An electron in a nanocrystal of tetrahedral symmetry with 22 facets

In nm, the crystal is cut out by x ≤ 5, x + y ≤ 8 and x + y − z ≤ 9, with their images under permutations of x, y and z and changes of two signs. Bound the lowest eigenvalue λ of the continuum −∇² with hard walls, and the confinement energy 38.1λ/m meV for an effective mass of m = 0.2 electron masses.

Bounds are rounded outwards (lower ones down, upper ones up). Gaps, percentages and energies in meV come from the printed bounds.

facet | copies | corners | area | distance from (0, 0, 0) | copies×area/distance
x = 5 | 6 | (5, −3, −3), (5, 1, −3), (5, 3, −1), (5, 3, 3), (5, −1, 3), (5, −3, 1) | 32 | 5 | 192/5
x + y = 8 | 12 | (5, 3, −1), (3, 5, −1), (3, 5, 3), (4, 4, 4), (5, 3, 3) | 9√2 | 4√2 | 27
x + y − z = 9 | 4 | (3, 1, −5), (1, 3, −5), (1, 5, −3), (3, 5, −1), (5, 3, −1), (5, 1, −3) | 12√3 | 3√3 | 16

The volume is 320 + 288 + 144 = 752, and a ball of that volume has a lower level (Faber–Krahn), so λ ≥ 0.3101. A trial state that is constant on scaled copies of the surface gives λ ≤ π²Σ(area/distance)/(3×volume) ≈ π²×81.400/(3×752.00), at most 0.3562.

The section at height z or −z has the area S = 92 for 0 ≤ z ≤ 1, 95 − 2z − z² for 1 ≤ z ≤ 3, 143 − 18z − z² for 3 ≤ z ≤ 4 and 207 − 50z + 3z² for 4 ≤ z ≤ 5. By Faber–Krahn in the plane it costs at least V = (2.4048255…)²π/S, so the lowest level of −f″ + Vf is a lower bound. With each slab's least V, integrate −f″ + Vf = 0.305f downwards from f(5) = 0:

down to z | largest S | V ≥ | −f′/f
4.75 | 37.19 | 0.488 | 4.02
4.5 | 42.75 | 0.424 | 2.02
4.25 | 48.69 | 0.373 | 1.35
4 | 55.00 | 0.330 | 1.02
3.75 | 61.44 | 0.295 | 0.809
3.5 | 67.75 | 0.268 | 0.665
3.25 | 73.94 | 0.245 | 0.557
3 | 80.00 | 0.227 | 0.472
2.75 | 81.94 | 0.221 | 0.403
2.5 | 83.75 | 0.216 | 0.346
2.25 | 85.44 | 0.212 | 0.297
2 | 87.00 | 0.208 | 0.254
1.75 | 88.44 | 0.205 | 0.215
1.5 | 89.75 | 0.202 | 0.180
1.25 | 90.94 | 0.199 | 0.146
1 | 92.00 | 0.197 | 0.115
0.75 | 92.00 | 0.197 | 0.086
0.5 | 92.00 | 0.197 | 0.057
0.25 | 92.00 | 0.197 | 0.030
0 | 92.00 | 0.197 | 0.0027

With no node and f still growing at the middle, λ ≥ 0.305. Among states even under x ↔ y and x ↔ −y, Liu's Crouzeix–Raviart bound (12276 faces) puts the first two levels above 0.300 and 0.565. Given the second, Lehmann–Goerisch turns each Ritz upper bound into a lower one, here with polynomials on 70 tetrahedra:

degree | functions | lower | upper | gap/upper | time
2 | 72 | 0.307 | 0.336 | 8.6% | 20 ms
3 | 265 | 0.3224 | 0.3238 | 0.43% | 50 ms
4 | 656 | 0.32305 | 0.32335 | 0.093% | 0.1 s
6 | 2312 | 0.323213 | 0.323257 | 0.014% | 0.5 s

With 0.323213 ≤ λ ≤ 0.323257, the energy is 61.5720 to 61.5805 meV, of which Faber–Krahn proves 96% and the slices 94%. The lowest level that is odd under x ↔ y lies in [0.6536, 0.6553], by the same method, so it is 62.93 to 63.27 meV higher.